Onsager's lower bound for Am²⁺

The americium ion Am²⁺ has 93 electrons and a fixed nucleus, with H = Σᵢ(−½∇ᵢ² − 95/rᵢ) + W (continuum, nonrelativistic, atomic units), where W sums 1/rᵢⱼ over 4278 pairs. Bound its lowest energy E by replacing W with a one-electron potential.

Bounds are rounded outwards (lower ones down, upper ones up). Gaps and percentages come from the printed numbers.

The Hartree–Fock determinant [Rn] 5f⁷ ⁸S° gives E ≤ −27695. Its repulsion, 10294, is a spherical Hartree energy of 10749 less X = 455 for exchange and self-interaction. Dropping W leaves hydrogenic shells with 2, 8, 18, 32 and 33 electrons, so E ≥ −95²(2/2 + 8/8 + 18/18 + 32/32 + 33/50) ≥ −42057.

Smear each electron into a unit cloud ∝ exp(−|x − xᵢ|²/s²). By Newton's theorem two clouds repel by at most 1/rᵢⱼ, and the 93 clouds minus any screening charge σ have positive Coulomb energy, a square that we drop. If σ is a sum of Gaussians with charges q and radii a,

W ≥ Σᵢu(rᵢ) − D,  u(r) = Σq erf(r/√(a² + s²))/r − 1/(√(2π)s),  D = ΣΣqq′/√(π(a² + a′²)).

The electrons are now independent, so E is at least the sum of the 93 lowest levels of −½∇² − 95/r + u, less D. One Gaussian, with q = 69.5, a = 0.21 and s = 0.057, makes u = 69.5 erf(r/√0.047349)/r − 1/(0.057√(2π)) and D = 69.5²/(0.21√(2π)) ≤ 9176.15. Sturm counts bound the levels from below, per electron: 1s² −4159.95, 2s² −786.11, 2p⁶ −782.93, 3s² −199.39, 3p⁶ −193.64, 3d¹⁰ −181.37, 4s² −60.84, 4p⁶ −56.26, 4d¹⁰ −46.48, 5s² −33.42, 5p⁶ −31.60, 4f¹⁴ −30.76, 5d¹⁰ −28.00, 6s² −22.89, 5f¹³ −22.44, so E ≥ −20192.64 − 9176.15 ≥ −29369.

Mean radii run from 0.016 to 1.9, so let each electron take, at each r, the allowed s that makes u largest. Each row refits the parameters (the first four rows start from the later ones), and its gap is measured from −27695.

Gaussians in σ | total charge | allowed widths | E ≥ | gap | gap/X | seconds
1 | 69.5 | 0.057 | −29369 | 1674 | 3.68 | 0.6
6 | 92.76 | 0.044 | −28696 | 1001 | 2.20 | 0.8
5 | 92.9 | 0.026, 0.096 | −28333 | 638 | 1.40 | 0.8
6 | 93 | 0.02, 0.054, 0.17 | −28239 | 544 | 1.20 | 1
1 | 68.9 | all | −29065 | 1370 | 3.01 | 0.4
2 | 82 | all | −28277 | 582 | 1.28 | 0.5
3 | 90 | all | −28161 | 466 | 1.02 | 1
4 | 91.3 | all | −28140 | 445 | 0.978 | 2
5 | 92.7 | all | −28138 | 443 | 0.974 | 2
6 | 92.8 | all | −28136 | 441 | 0.969 | 3

Of the first row's gap, more Gaussians alone remove 40%, free widths alone 18%, and both 74%.

With the single width 0.044, (q, a) = (0.76, 0.042), (4.2, 0.053), (15.1, 0.096), (33.5, 0.25), (24.6, 0.62), (14.6, 1.5) gives D ≤ 10131.11 and, per electron, the lower bounds 1s² −4076.55, 2s² −730.89, 2p⁶ −720.29, 3s² −189.01, 3p⁶ −179.95, 3d¹⁰ −159.38, 4s² −54.00, 4p⁶ −49.33, 4d¹⁰ −39.62, 4f¹⁴ −25.33, 5s² −18.82, 5p⁶ −16.94, 5d¹⁰ −13.43, 6s² −10.61, 6p⁶ −10.10, 5f⁷ −9.48, so E ≥ −18564.70 − 10131.11 ≥ −28696.

The last row's (q, a) = (1.6, 0.015), (5.1, 0.041), (14.8, 0.1), (33.6, 0.26), (23.6, 0.64), (14.1, 1.3) gives D ≤ 10687.45 (the unrounded sum of self-energies near 68.1, 253, 874, 1732, 347, 61.0 and cross terms near 211, 264, 233, 66.6, 19.6, 788, 735, 212, 62.4, 2014, 608, 181, 1295, 403, 259). At a few radii, with one term for each Gaussian and the smeared electron's self-energy last, adding the terms as rounded:

r | best s | u(r) | screened charge 95 − ru
0.01 | 0.011 | 88 + 133 + 165 + 146 + 42 + 12 − 36 = 550 | 89.5
0.03 | 0.017 | 50 + 112 + 160 + 145 + 42 + 12 − 23 = 498 | 80.1
0.1 | 0.036 | 16.0 + 50.5 + 120.9 + 137.7 + 41.2 + 12.2 − 11.1 = 367.4 | 58.3
0.3 | 0.084 | 5.3 + 17.0 + 49.3 + 98.5 + 38.5 + 12.0 − 4.7 = 215.9 | 30.2
1 | 0.30 | 1.60 + 5.10 + 14.80 + 33.59 + 22.53 + 10.02 − 1.33 = 86.31 | 8.7
3 | 1.1 | 0.53 + 1.70 + 4.93 + 11.20 + 7.86 + 4.64 − 0.36 = 30.50 | 3.5

Its lowest levels, beside those of the bare nucleus:

subshell | electrons | −95²/2n² | level ≥ | running sum
1s | 2 | −4513 | −3978.03 | −7956.06
2s | 2 | −1128 | −700.19 | −9356.44
2p | 6 | −1128 | −680.20 | −13437.64
3s | 2 | −501 | −180.55 | −13798.74
3p | 6 | −501 | −170.28 | −14820.42
3d | 10 | −501 | −150.53 | −16325.72
4s | 2 | −282 | −47.43 | −16420.58
4p | 6 | −282 | −42.53 | −16675.76
4d | 10 | −282 | −33.23 | −17008.06
4f | 14 | −282 | −20.23 | −17291.28
5s | 2 | −181 | −11.11 | −17313.50
5p | 6 | −181 | −9.13 | −17368.28
5d | 10 | −181 | −5.59 | −17424.18
6s | 2 | −125 | −2.22 | −17428.62
6p | 6 | −125 | −1.65 | −17438.52
5f | 7 | −181 | −1.43 | −17448.53

So E ≥ −17448.53 − 10687.45 ≥ −28136, and the gap of 441 is 1.6% of the upper bound's size and 4.3% of the repulsion. Deleting each Gaussian in turn, without refitting, costs 75, 369, 1448, 2716, 513 and 81.

Evaluating each step in the determinant splits the gap (uncertified):

source | first row | last row
smearing | 656 | 191
square: clouds about their mean | 375 | 245
square: that mean minus σ | 519 | 2
the rest: orbital relaxation, mesh and rounding | 124 | 3

The hole energy, u minus the potential of σ, stands in for exchange. Per electron:

orbital | ⟨r⟩ | s there | exchange | hole energy | ratio
1s | 0.016 | 0.012 | −33.5 | −51.0 | 1.5
2s | 0.066 | 0.027 | −14.1 | −24.4 | 1.7
2p | 0.056 | 0.024 | −14.0 | −27.0 | 1.9
3s | 0.16 | 0.050 | −7.29 | −13.2 | 1.8
3p | 0.16 | 0.050 | −7.16 | −13.9 | 1.9
3d | 0.14 | 0.045 | −7.02 | −14.7 | 2.1
4s | 0.35 | 0.096 | −3.97 | −7.21 | 1.8
4p | 0.35 | 0.096 | −3.81 | −7.32 | 1.9
4d | 0.34 | 0.093 | −3.54 | −7.34 | 2.1
4f | 0.33 | 0.091 | −3.13 | −7.24 | 2.3
5s | 0.72 | 0.21 | −1.83 | −3.48 | 1.9
5p | 0.75 | 0.22 | −1.68 | −3.37 | 2.0
5d | 0.83 | 0.24 | −1.36 | −3.04 | 2.2
5f | 1.2 | 0.37 | −0.917 | −2.16 | 2.4
6s | 1.7 | 0.56 | −0.608 | −1.33 | 2.2
6p | 1.9 | 0.65 | −0.477 | −1.15 | 2.4

Summed over the determinant's electrons, hole energies overshoot exchange by 35, 99, 129, 123, 39 and 5.5 in shells n = 1, 2, 3, 4, 5 and 6. The gap is 380 times the 5f orbital's binding energy, 1.16, far too coarse for ionization energies.